One electron on the bare nuclei of CH₆OSi (SMILES OC[SiH3])

The 9 nuclei of CH₆OSi are fixed by this idealized Z-matrix, in bohr and degrees:
O1
C2 O1 2.7
Si3 C2 3.55 O1 118
H4 O1 1.85 C2 108 Si3 −60
H5 C2 2.05 O1 106 H4 175
H6 C2 2.05 O1 107 H4 60
H7 Si3 2.8 C2 111 O1 −60
H8 Si3 2.8 C2 110 O1 175
H9 Si3 2.8 C2 109 O1 60
One nonrelativistic electron in ℝ³ has H = −½Δ − Σ Zᵢ/rᵢ in atomic units. We enclose the deepest levels of this ion, CH₆OSi³³⁺.

Bounds are rounded outwards (lower ones down, upper ones up). Percentages come from the printed numbers.

Near a nucleus Z, the other 8 attract by Φ + U₁ + U₂ + …, where the multipole Uₗ has the angular mean square (Mₗrˡ)²/(2l+1), so M₁ is the field. Its 1s level should be near e = −Z²/2 − Φ. Distances are shown rounded, but all sums use them unrounded.
O1: Φ = 6/2.7 + 14/5.38 + 1/1.85 + 1/3.81 + 1/3.84 + 1/6.34 + 1/7.65 + 1/6.26 ≈ 6.338, so e ≈ −38.338. The fields, 0.82 from C2, 0.48 from Si3, 0.29 from H4, 0.069 from H5 and 4 more, combine to M₁ = 1.38; M₂ = 0.344 and M₃ = 0.169.
Si3: Φ = 8/5.38 + 6/3.55 + 1/5.64 + 1/4.69 + 1/4.58 + 3×1/2.8 ≈ 4.859, so e ≈ −102.859. The fields, 0.48 from C2, 0.28 from O1, 0.13 from H7, 0.13 from H8 and 4 more, combine to M₁ = 0.713; M₂ = 0.147 and M₃ = 0.072.

Cutting space into disjoint balls and their exterior, with Neumann conditions, lowers every level. For a nucleus alone in a ball of radius d, the slopes of hydrogen's regular s and p solutions at Zd give floors, in units of Z²: Si (d = 1) has its first two levels above −0.501×196 and −0.127×196; O (d = 1.1) has its first two levels above −0.501×64 and −0.151×64; C (d = 0.7) has no level under −0.522×36; H (d = 0.6) has no level under −2.557. In Si3's ball the others attract by at most Σ Z/(distance − 1) ≈ 8/4.38 + 6/2.55 + 1/4.64 + 1/3.69 + 1/3.58 + 3×1/1.8, which rounds up to 6.7. The exterior's potential is harmonic, so it is lowest on some ball's surface. For each ball, here are that attraction, the floors under its first two levels, and the floor under the potential on its surface.
ball | others | first | second | surface
O1 | 9.7 | −41.8 | −19.4 | −17.0
C2 | 11.4 | −30.2 | – | −20.0
Si3 | 6.7 | −104.9 | −31.6 | −20.7
H4 (the worst H) | 12.1 | −14.7 | – | −13.8
So at most 2 levels lie under ρ = −31.6, set by Si3's second level, and the ground energy is at least −104.9, against −578 for the united atom. The balls tried give no ρ a full hartree above the 1s levels of C, so those aren't enclosed.

With that count, Temple's lower bound lies about σ²/(−31.6 − e) under the energy of a trial function with variance σ². A plain 1s has σ² ≈ M₁²/Z² + 9M₂²/2Z⁴ + 45M₃²/Z⁶. The factor 1 + Σ Uₗ(1/(lZ²) + r/((l+1)Z)), over l ≤ L, cancels those multipoles and gains about 9M₁²/4Z⁴ + 15M₂²/2Z⁶ + 525M₃²/8Z⁸.
O1: σ² ≈ 1.38²/64 + 0.344²/910 + 0.169²/5825 ≈ 0.030, and with every remainder bounded it is at most 0.030, costing 0.030/6.74 = 0.0045. Polarizing gains 0.0010 + 3.4×10⁻⁶ + 1.1×10⁻⁷, and leaves σ² ≤ 0.00018, 1.6×10⁻⁵, 9.1×10⁻⁶ for L = 1, 2, 3.
Si3: σ² ≈ 0.713²/196 + 0.147²/8537 + 0.072²/167323 ≈ 0.0026, and with every remainder bounded it is at most 0.0026, costing 0.0026/71.3 = 3.6×10⁻⁵. Polarizing gains 3.0×10⁻⁵ + 2.2×10⁻⁸ + 2.3×10⁻¹⁰, and leaves σ² ≤ 2.8×10⁻⁶, 3.9×10⁻⁸, 6.6×10⁻⁹ for L = 1, 2, 3.

Lehmann's method treats the 2 functions together: if (H−λ)(H−ρ) is negative on the span of m of them, m levels lie between λ and ρ. Terms between sites are bounded by Cauchy–Schwarz. This and Ritz's upper bounds take 0.2 s of interval arithmetic. The table has each level's enclosure without polarization, its widths before rounding as L grows, and the best enclosure.
level | near | L=0 | widths at L=1, 2, 3 | best | width/Φ
1 | Si3 | [−102.858922, −102.858885] | 4×10⁻⁸, 5×10⁻¹⁰, 9×10⁻¹¹ | [−102.858915009, −102.858915008] | 2×10⁻⁸%
2 | O1 | [−38.3429, −38.3384] | 3×10⁻⁵, 2×10⁻⁶, 1×10⁻⁶ | [−38.339456, −38.339454] | 3×10⁻⁵%

To more digits O1's e is in [−38.3384043, −38.3384042], so level 2 lies between 0.00104 and 0.00106 below it. The balls' −104.9 was 2.0% too low.